Ground-state bootstrap of an anharmonic well in a magnetic field

A spinless particle of unit mass and charge moves in ℝ², with ħ = 1, in a uniform field B = 3 across the plane. H = ½(p − A)² + V, with A = ½B(−y, x) and
  V = −2x² + x⁴ + 0.5y² + 0.25y⁴ + 0.5x − 0.5x²y².
Bound the ground energy E₀ on both sides.

Bounds, including those on V and trial energies, are rounded outwards (lower ones down, upper ones up). Widths, growth factors and percentages come from the printed numbers, and keep two significant digits.

Expanded,
  H = 0.5p_x² + 0.5p_y² − 1.5xp_y + 1.5yp_x + x⁴ − 0.5x²y² + 0.25y⁴ − 0.875x² + 1.625y² + 0.5x.
Means are averaged over the symmetry y → −y with complex conjugation. The equations of motion are
  i[H, x] = p_x + 1.5y
  i[H, y] = p_y − 1.5x
  i[H, p_x] = 1.5p_y − 4x³ + xy² + 1.75x − 0.5
  i[H, p_y] = −1.5p_x + x²y − y³ − 3.25y
and stationarity gives
  O = y: ⟨p_y⟩ − 1.5⟨x⟩ = 0
  O = p_x: 1.5⟨p_y⟩ − 4⟨x³⟩ + ⟨xy²⟩ + 1.75⟨x⟩ − 0.5 = 0
  O = xy: ⟨xp_y⟩ + ⟨yp_x⟩ − 1.5⟨x²⟩ + 1.5⟨y²⟩ = 0
  O = xp_x: ⟨p_x²⟩ + 1.5⟨xp_y⟩ + 1.5⟨yp_x⟩ − 4⟨x⁴⟩ + ⟨x²y²⟩ + 1.75⟨x²⟩ − 0.5⟨x⟩ = 0
  O = yp_y: ⟨p_y²⟩ − 1.5⟨xp_y⟩ − 1.5⟨yp_x⟩ + ⟨x²y²⟩ − ⟨y⁴⟩ − 3.25⟨y²⟩ = 0
No operator lowers the ground energy, so ⟨O†[H, O]⟩ ≥ 0:
  O = x − iy: −⟨xp_y⟩ + ⟨yp_x⟩ + 1.5⟨x²⟩ + 1.5⟨y²⟩ + 1 ≥ 0
  O = p_x + ip_y: −1.5⟨p_x²⟩ − 1.5⟨p_y²⟩ + 4⟨x³p_y⟩ + ⟨x²yp_x⟩ − ⟨xy²p_y⟩ − ⟨y³p_x⟩ − 1.75⟨xp_y⟩ − 3.25⟨yp_x⟩ + 0.5⟨p_y⟩ + 5.5⟨x²⟩ + ⟨y²⟩ + 0.75 ≥ 0
  O = p_x − ip_y: 1.5⟨p_x²⟩ + 1.5⟨p_y²⟩ − 4⟨x³p_y⟩ − ⟨x²yp_x⟩ + ⟨xy²p_y⟩ + ⟨y³p_x⟩ + 1.75⟨xp_y⟩ + 3.25⟨yp_x⟩ − 0.5⟨p_y⟩ + 5.5⟨x²⟩ + ⟨y²⟩ + 0.75 ≥ 0
  O = p_x − ix: −⟨p_x²⟩ + 1.5⟨xp_y⟩ − 1.5⟨yp_x⟩ − 4⟨x⁴⟩ + ⟨x²y²⟩ + 7.75⟨x²⟩ − 0.5⟨y²⟩ − 0.5⟨x⟩ − 0.375 ≥ 0
  O = p_y − iy: −⟨p_y²⟩ + 1.5⟨xp_y⟩ − 1.5⟨yp_x⟩ + ⟨x²y²⟩ − ⟨y⁴⟩ − 0.5⟨x²⟩ − 1.75⟨y²⟩ + 2.125 ≥ 0
Products of x and p are Weyl-ordered.

The lowest Landau level and V ≥ −1.52, which a sum of squares proves, give E₀ ≥ −0.02. With mixed moments, H equals 0.44 + v†Gv, where the positive pivots of G's Gaussian elimination show that it is a sum of squares:
  v = (p_y, ip_x, y², x², iy, x, 1), G = [0.5, −0.4656, 0, 0, −0.7899, −0.75, 0; −0.4656, 0.5, 0.0622, −0.249, 0.75, 0.7005, 0.25; 0, 0.0622, 0.25, −0.25, 0.0131, 0, 0.1825; 0, −0.249, −0.25, 1, −0.0525, 0, −1.002; −0.7899, 0.75, 0.0131, −0.0525, 1.26, 1.185, 0.0529; −0.75, 0.7005, 0, 0, 1.185, 1.129, 0.001; 0, 0.25, 0.1825, −1.002, 0.0529, 0.001, 1.0504], pivots ≈ 0.50, 0.066, 0.19, 0.065, 0.0089, 0.0030, 0.021
So E₀ ≥ 0.44.

By themselves, squares O†O with O above weight 2 add nothing, since their leading terms can't cancel. They count in the rows that impose both ⟨O†O⟩ ≥ 0 and ⟨O†[H, O]⟩ ≥ 0. The weights are 1 for x and y and 2 for each momentum. The table has the least and greatest ⟨H⟩ that the constraints allow, for all O up to a weight, from exactly checked semidefinite duals. The width between them is relative to E₀ − min V ≈ 2.32.

constraints | free moments | lower | upper | width | seconds
squares only | 16 | 0.47 | none | — | 0.01
both, weight 2 | 13 | 0.47 | 1.68 | 0.52 | 0.02
both, weight 3 | 27 | 0.7938 | 1.49 | 0.30 | 0.06
both, weight 4 | 43 | 0.798600 | 0.826 | 0.012 | 0.3
both, weight 5 | 70 | 0.79863594 | 0.798654 | 7.8×10⁻⁶ | 1
both, weight 6 | 99 | 0.79863623 | 0.79863626 | 1.3×10⁻⁸ | 11

A trial state with 46 oscillator states a mode gives E₀ ≤ 0.79863624. With constraints left out at weight 4, each bound's distance from the opposite end of the best interval, [0.79863623, 0.79863624], grows by the factor in brackets:

restriction | lower | upper
momenta appear in no product | 0.702 (×2700) | 1.66 (×31)
no product of two momenta | 0.79846 (×4.9) | 1.09 (×11)
no O above weight 2 mixes variables | 0.79776 (×24) | 1.30 (×18)
⟨O†[H, O]⟩ ≥ 0 only to weight 3, stationarity kept | 0.7956 (×84) | 1.49 (×25)
⟨O†O⟩ only to weight 3 | 0.79788 (×21) | 1.20 (×15)

With ⟨H⟩ at most the trial state's energy, the constraints bound other means, beside uncertified values.

mean of | certified at weight 4 | an optimum with squares only
L = xp_y − yp_x | [1.2831, 1.2864] | 1.21
x² + y² | [1.3025, 1.3041] | 1.43
x | [−0.8738, −0.8727] | −0.22
x² − y² | [0.56163, 0.56215] | 0.74
(x² + y²)² | [2.5332, 2.5369] | 2.11

The trial states (x + iy)ᵐ exp(−(x² + y²)/4v) have energies
  m = 0: 0.25/v + 0.75v + 3.25v² ≤ 1.351 at v = 0.3
  m = 1: 0.5/v − 1.5 + 1.5v + 9.75v² ≤ 1.468 at v = 0.27
At B = 0, weight 4 and a trial state put the ground energy in [0.1743, 0.1755], so the diamagnetic shift is in [0.62313, 0.62434]. Keeping the zero-field state adds B²⟨x² + y²⟩/8 ≈ 1.423, which is 130% above the shift's upper bound. In other fields, at weight 4:

B | E₀ | ⟨xp_y − yp_x⟩
1.5 | [0.364, 0.410] | [0.471, 0.526]
4.5 | [1.34, 1.47] | [1.97, 2.19]
6 | [1.96, 2.77] | [1.6, 3.2]